Lowest level of a hexomino with attractive walls

· A B ·
C D E F

In the union of these 6 unit squares, a particle has the energy ∫|∇ψ|² + ∮αψ², so that ∂ψ/∂n + αψ = 0 on the boundary. Here α = −1 on every wall. Bound the lowest eigenvalue λ, in the continuum. Then bound the probabilities of some well-occupied squares.

Bounds, including those on probabilities, are rounded outwards (lower ones down, upper ones up). Gaps and the probabilities' ranges come from the printed bounds.

A constant ψ gives λ ≤ (−1×12)/6 = −2. Along a straight run of squares, the energy per unit probability is at least the lowest level of an interval with the same length and end coefficients.

direction | runs | length | α at the ends | level ≥
along x | AB | 2 | −1, −1 | −1.440
along x | CDEF | 4 | −1, −1 | −1.067
along y | AD, BE | 2 | −1, −1 | −1.440
along y | C, F | 1 | −1, −1 | −2.383

No square's two runs are cheaper than C's, so slicing gives λ ≥ −3.45.

From above, try a piecewise bilinear ψ with these corner values:

 ·  6  4  6  ·
19  5  2  5 19
19  7  4  7 19

Summed over A to F, ∫|∇ψ|² = (52 + 52 + 1024 + 78 + 78 + 1024)/6 = 1154/3 and ∫ψ² = (676 + 676 + 6136 + 768 + 768 + 6136)/36 = 3790/9. The integral of ψ² is 1578 where α = −1. So λ ≤ −1074/379 ≤ −2.833.

Hersch's method gives each shared edge its own number p, and adds p∫ψ² over that edge to the energy on one side and −p∫ψ² on the other, which changes nothing in total. Each square then separates into intervals with these Robin coefficients at their ends (α at walls), and λ is at least the lowest square's level. The table gives each interval's two coefficients and its ground state, with rounded constants and coordinates measured within the square, and adds up the exact levels, each rounded down.

square | x ends: ground state | y ends: ground state | level ≥
A | (−1, 0): cosh(1.20(1−x)) | (−0.5, −1): cosh(1.35y − 0.39) | −1.440 − 1.813 = −3.253
B | (0, −1): cosh(1.20x) | (−0.5, −1): cosh(1.35y − 0.39) | −1.440 − 1.813 = −3.253
C | (−1, 1.3): sinh(0.956(1−x) + 0.94) | (−1, −1): cosh(1.54y − 0.77) | −0.914 − 2.383 = −3.297
D | (−1.3, 0): cosh(1.45(1−x)) | (−1, 0.5): cosh(1.09(1−y) + 0.50) | −2.106 − 1.184 = −3.290
E | (0, −1.3): cosh(1.45x) | (−1, 0.5): cosh(1.09(1−y) + 0.50) | −2.106 − 1.184 = −3.290
F | (1.3, −1): sinh(0.956x + 0.94) | (−1, −1): cosh(1.54y − 0.77) | −0.914 − 2.383 = −3.297

Hence λ ≥ −3.297, set by C and F. Subdividing tightens this. Each row below uses the optimal p on its grid for the lower bound, and Rayleigh–Ritz with piecewise biquadratic functions for the upper one. Graded parts grow as 1:3:5:… from both ends.

parts per side | numbers p | functions | lower | upper | gap/(−upper) | time
1 | 6 | 37 | −3.294 | −3.260 | 1.0% | 5 ms
2 equal | 36 | 121 | −3.278 | −3.265 | 0.40% | 9 ms
4 graded | 168 | 433 | −3.2713 | −3.2679 | 0.10% | 20 ms
8 graded | 720 | 1633 | −3.26914 | −3.26828 | 0.026% | 40 ms
16 graded | 2976 | 6337 | −3.26856 | −3.26833 | 0.0070% | 0.2 s

Add a potential ±v where the ground state has probability P. As a trial state it gives λ(±v) ≤ λ ± vP, so with λ ≤ −3.26833, Hersch's lower bounds on λ(+v) and λ(−v) confine P.

place | v | λ(+v) ≥ | λ(−v) ≥ | proved range of P | best trial state
C | 0.01 | −3.26467 | −3.27317 | 36.6% to 48.4% | 42.5%
D | 0.1 | −3.26441 | −3.27334 | 3.9% to 5.1% | 4.5%
A | 0.2 | −3.26325 | −3.27557 | 2.5% to 3.7% | 3.1%